Grand potential of free fermions on a three-dimensional net with coordination 3, 4, 5 and 6 at T = 1/4

The infinite net has sites A to E in each cell (r₁,r₂,r₃). The bonds are A–C, A–C(0,−1,0), A–D, B–B(0,0,1), B–D(1,−1,0), B–E, C–C(0,0,1), C–E, C–E(0,−1,0), D–D(0,0,1), E–E(0,0,1) and their translates, where a bare letter means cell 0. Spinless fermions hop with the one-particle matrix h, whose elements are −1 on every bond, at zero chemical potential. With Boltzmann's constant 1, bound W = −T ln 2 − Ω, where Ω is the grand potential per site.

Bounds are rounded outwards (lower ones down, upper ones up), and the gaps between them come from the printed numbers.

Over h's eigenvalues ε, Ω = ⟨ε⟩/2 − T⟨ln 2cosh(ε/2T)⟩. So W is the mean of g(x) = (1/4) ln cosh(2√x) over the spectrum of x = h². As a sum of T ln(1 + x/ν²) over Matsubara frequencies ν, g has derivatives of alternating sign. The absolute entries of h map the site weights (1, 1, 2, 1, 2) to (5, 5, 10, 4, 9), at most 5 times as much, so x ≤ 25.

Summing the squares in a row of hᵏ gives the diagonal of h²ᵏ.
At A, h²: 3×1² = 3; h⁴: 3² + 2² + 11×1² = 24; h⁶: 2×9² + 6² + 2×4² + 2×3² + 9×2² + 15×1² = 299.
At B, h²: 4×1² = 4; h⁴: 4² + 4×2² + 5×1² = 37; h⁶: 10² + 3×9² + 8×3² + 3×2² + 8×1² = 435.
At C, h²: 6×1² = 6; h⁴: 6² + 6×2² + 10×1² = 70; h⁶: 4×13² + 2×9² + 4×5² + 8×3² + 8×2² + 10×1² = 1052.
At D, h²: 4×1² = 4; h⁴: 4² + 2×2² + 7×1² = 31; h⁶: 9² + 2×8² + 6² + 4×3² + 5×2² + 10×1² = 311.
At E, h²: 5×1² = 5; h⁴: 5² + 7×2² + 7×1² = 60; h⁶: 2×13² + 2×12² + 10² + 2×4² + 12×3² + 7×2² + 7×1² = 901.

For k = 0, 1, …, the moments mₖ = ⟨xᵏ⟩ begin 1, 22/5, 222/5, 2998/5, 9382, 800242/5, 2885274, 269962568/5. The means of (25 − x)xᵏ begin 103/5, 328/5, 2552/5, 5608, 372508/5, 1115936.

A Gauss, Radau or Lobatto rule replaces the spectrum by a few weighted nodes with the same moments up to order K, fixing none, one or both ends of x's range as nodes. The others are the roots of a polynomial that is orthogonal under the weight which vanishes at those ends. The rule integrates a Hermite interpolant of g, whose remainder has one sign, so rules with a node at 0 give lower bounds and the others upper bounds.
K = 1: Lobatto gives (103/125) g(0) + (22/125) g(25), so W ≥ 0.409.
   Gauss gives g(22/5), so W ≤ 0.876.
K = 2: Radau gives (313/555) g(0) + (242/555) g(111/11), so W ≥ 0.617.
   Radau gives 0.9443 g(328/103) + 0.05572 g(25) ≈ 0.679 + 0.130, so W ≤ 0.809.
K = 3: Lobatto gives 0.4867 g(0) + 0.48964 g(319/41) + 0.023615 g(25) ≈ 0 + 0.5980 + 0.0549, so W ≥ 0.652.
   Gauss, from the roots of 313x² − 5053x + 8336, gives 0.79580 g(1.8652) + 0.2042 g(14.28) ≈ 0.4064 + 0.3504, so W ≤ 0.757.
K = 4: Radau, from the roots of 521x² − 11452x + 44563, gives 0.3884 g(0) + 0.50136 g(5.0528) + 0.11027 g(16.928) ≈ 0 + 0.4766 + 0.2077, so W ≥ 0.684.
   Radau, from the roots of 19409x² − 256383x + 335552, gives 0.7296 g(1.473) + 0.2590 g(11.74) + 0.01143 g(25) ≈ 0.318 + 0.399 + 0.027, so W ≤ 0.744.
K = 5: Lobatto, from the roots of 83888x² − 1582017x + 5137463, gives 0.3493 g(0) + 0.4961 g(4.169) + 0.1487 g(14.69) + 0.005911 g(25) ≈ 0 + 0.4205 + 0.2592 + 0.0138, so W ≥ 0.693.
   Gauss, from the roots of 346132x³ − 9607711x² + 61884583x − 53250544, gives 0.62433 g(1.0144) + 0.30845 g(8.1623) + 0.06722 g(18.58) ≈ 0.2090 + 0.3872 + 0.1332, so W ≤ 0.730.

Gaps are relative to the last row's midpoint, W ≈ 0.713, and some odd K are skipped.
K | W ≥ | W ≤ | gap/W
6 | 0.703 | 0.726 | 3.2%
7 | 0.705 | 0.720 | 2.1%
8 | 0.7091 | 0.7182 | 1.3%
10 | 0.7115 | 0.7155 | 0.56%
12 | 0.7126 | 0.7144 | 0.25%
14 | 0.71310 | 0.71389 | 0.11%
These rules and 14 exact moments took 0.6 s. The high-temperature series begins 11/5 − 74/5 + 47968/225 − 1275952/315 ≈ −3850, with growing terms. At K = 8, knowing only x ≤ 50 gives W ≤ 0.7192, and having no ceiling W ≤ 0.7200, which multiply the gap by 1.1 and 1.2.

Now reverse the hopping's sign on the C–E(0,−1,0) bonds.
At A, h²: 3×1² = 3; h⁴: 3² + 11×1² = 20; h⁶: 2×7² + 6² + 2×3² + 6×2² + 15×1² = 191.
At B, h²: 4×1² = 4; h⁴: 4² + 4×2² + 5×1² = 37; h⁶: 10² + 3×9² + 8×3² + 2×2² + 8×1² = 431.
At C, h²: 6×1² = 6; h⁴: 6² + 4×2² + 10×1² = 62; h⁶: 2×13² + 2×11² + 2×7² + 8×3² + 4×2² + 14×1² = 780.
At D, h²: 4×1² = 4; h⁴: 4² + 2×2² + 7×1² = 31; h⁶: 9² + 2×8² + 6² + 4×3² + 4×2² + 10×1² = 307.
At E, h²: 5×1² = 5; h⁴: 5² + 6×2² + 7×1² = 56; h⁶: 2×12² + 2×11² + 10² + 12×3² + 4×2² + 7×1² = 761.
The moments become 1, 22/5, 206/5, 494, 33374/5, 483722/5, …, first differing at m₂. With the same K for both models, it takes K = 8 to prove that this lowers Ω, by W ≥ 0.7214 against the old bound, W ≤ 0.7182.